Ground-state positivity for the XY model on a triangle

Each site has a spin ½ with Pauli matrices X, Y, Z, and a string is a product of these. Without a trial state, bound ⟨O⟩ from below in every ground state, for
  (a) H = −3X₁X₂ − 3X₁X₃ − 3X₂X₃ + 2Y₁Y₂ + 2Y₁Y₃ + 2Y₂Y₃
    O = X₁X₂
  (b) H = −3X₁X₂ − 3X₁X₃ − 3X₂X₃ − Y₁Y₂ − Y₁Y₃ − Y₂Y₃
    O = X₁X₃

Lower bounds are rounded down. Percentages come from the rounded numbers as printed.

(a) No operator A can lower a ground state's energy E₀, so ⟨A†[H, A]⟩ = ⟨A†(H − E₀)A⟩ ≥ 0. Write Re for the Hermitian part. A commutator with H has mean 0 in any eigenstate. Take
  A₁ = 3Y₁X₂ + 4Y₁X₃ + 7iZ₁X₂X₃ − X₁Y₂ − X₁Y₃ + iZ₁Y₂Y₃
    [H, A₁] = −34iZ₁ − 42iZ₁X₂X₃ − 42Y₁X₃ − 6iZ₂ − 12iY₁Z₂Y₃ − 42Y₁X₂ − 10iZ₃ − 16iY₁Y₂Z₃ + 6iX₁Z₂X₃ + 6iX₁X₂Z₃ + 8iZ₁Y₂Y₃ − 4X₁Y₃ − 4X₁Y₂
    Re(A₁†[H, A₁]) = −572 + 546X₁X₂ + 530X₁X₃ − 520X₂X₃ + 46Y₁Y₂ + 24Y₁Y₃ − 126Y₂Y₃ + 70Z₂Z₃ + 28Z₁Z₃ + 42Z₁Z₂
  A₂ = 6Z₂ − 5iX₁Y₂ − 2iY₂X₃ + iY₁X₂ − 6Y₁Z₂Y₃ + iX₂Y₃
    [H, A₂] = 36iX₁Y₂ − 34Z₂ − 42X₁Z₂X₃ − 14Z₁ − 20Z₁Y₂Y₃ + 36iY₂X₃ + 6Z₁X₂X₃ + 6X₁X₂Z₃ − 8Y₁Y₂Z₃ − 2Z₃ + 8Y₁Z₂Y₃
    Re(A₂†[H, A₂]) = −504 + 576X₁X₂ − 492X₁X₃ − 56Z₁Z₂ + 540X₂X₃ − 184Z₁Z₃ + 46Z₂Z₃ − 44Y₁Y₂ + 22Y₂Y₃ + 136Y₁Y₃
  i[H, Z₁X₂Y₃]/2 = −3Y₁Y₃ + 3Z₁Z₃ − 2X₁X₂ + 2Z₁Z₂, whose mean is 0
  i[H, X₁Z₂Y₃]/2 = −3Y₂Y₃ + 3Z₂Z₃ + 2Z₁Z₂ − 2X₁X₂, whose mean is 0
Let W = Re(A₁†[H, A₁]) + Re(A₂†[H, A₂]) + 52(i[H, Z₁X₂Y₃]/2) − 37(i[H, X₁Z₂Y₃]/2), and compare it with O term by term:
operator | coefficient in W | in 1092·O
X₁X₂ | 546 + 576 + 52·(−2) − 37·(−2) = 1092 | 1092
X₁X₃ | 530 − 492 = 38 | 0
X₂X₃ | −520 + 540 = 20 | 0
Y₁Y₂ | 46 − 44 = 2 | 0
Y₁Y₃ | 24 + 136 + 52·(−3) = 4 | 0
Y₂Y₃ | −126 + 22 − 37·(−3) = 7 | 0
Z₂Z₃ | 70 + 46 − 37·3 = 5 | 0
Z₁Z₃ | 28 − 184 + 52·3 = 0 | 0
Z₁Z₂ | 42 − 56 + 52·2 − 37·2 = 16 | 0
1 | −572 − 504 = −1076 | 0
So 1092·O = W + 1076 − 38X₁X₃ − 20X₂X₃ − 2Y₁Y₂ − 4Y₁Y₃ − 7Y₂Y₃ − 5Z₂Z₃ − 16Z₁Z₂. As ⟨W⟩ ≥ 0 and no string's mean exceeds 1 in size, ⟨O⟩ ≥ (1076 − 38 − 20 − 2 − 4 − 7 − 5 − 16)/1092 = 82/91 ≥ 0.9010.

Numerically (uncertified) the least mean is 0.945, of which the bound proves 95%.

(b) Take
  A₁ = Z₁ + iY₁X₃ + iY₁X₂ − 3Z₁X₂X₃ − Z₁Y₂Y₃
    [H, A₁] = −12iY₁X₂ + 12Z₁X₂X₃ + 12Z₁ − 12iY₁X₃ − 2Y₁Z₂Y₃ − 2Y₁Y₂Z₃ − 2Z₂ − 2Z₃
    Re(A₁†[H, A₁]) = −48 + 50X₁X₂ − 48X₂X₃ + 50X₁X₃ + 8Z₂Z₃ − 8Y₂Y₃ + 2Y₁Y₂ − 2Z₁Z₂ − 2Z₁Z₃ + 2Y₁Y₃
  A₂ = X₁Y₃ + 2iX₁X₂Z₃ + X₂Y₃
    [H, A₂] = −12X₂Y₃ − 12iZ₃ − 12X₁Y₃ − 12iX₁X₂Z₃ + 2iZ₁Y₂Y₃ + 2iY₁Z₂Y₃ + 2iZ₁ + 2iZ₂
    Re(A₂†[H, A₂]) = −48 − 48X₁X₂ + 48X₁X₃ + 48X₂X₃ + 4Y₁Y₂ − 4Z₁Z₂ + 2Y₁Y₃ + 2Y₂Y₃
  i[H, Z₁Y₂X₃]/2 = −3Y₁Y₂ + 3Z₁Z₂ + X₁X₃ − Z₁Z₃, whose mean is 0
  i[H, X₁Y₂Z₃]/2 = 3Z₂Z₃ − 3Y₂Y₃ − Z₁Z₃ + X₁X₃, whose mean is 0
Let W = 3Re(A₁†[H, A₁]) + 3Re(A₂†[H, A₂]) + 6(i[H, Z₁Y₂X₃]/2) − 8(i[H, X₁Y₂Z₃]/2):
operator | in W | in 292·O
X₁X₃ | 3·50 + 3·48 + 6 − 8 = 292 | 292
X₁X₂ | 3·50 + 3·(−48) = 6 | 0
X₂X₃ | 3·(−48) + 3·48 = 0 | 0
Z₂Z₃ | 3·8 − 8·3 = 0 | 0
Y₂Y₃ | 3·(−8) + 3·2 − 8·(−3) = 6 | 0
Y₁Y₂ | 3·2 + 3·4 + 6·(−3) = 0 | 0
Z₁Z₂ | 3·(−2) + 3·(−4) + 6·3 = 0 | 0
Z₁Z₃ | 3·(−2) + 6·(−1) − 8·(−1) = −4 | 0
Y₁Y₃ | 3·2 + 3·2 = 12 | 0
1 | 3·(−48) + 3·(−48) = −288 | 0
So 292·O = W + 288 − 6X₁X₂ − 6Y₂Y₃ + 4Z₁Z₃ − 12Y₁Y₃. Thus ⟨O⟩ ≥ (288 − 6 − 6 − 4 − 12)/292 = 65/73 ≥ 0.8904.

Numerically the least mean is 0.963, of which the bound proves 92%.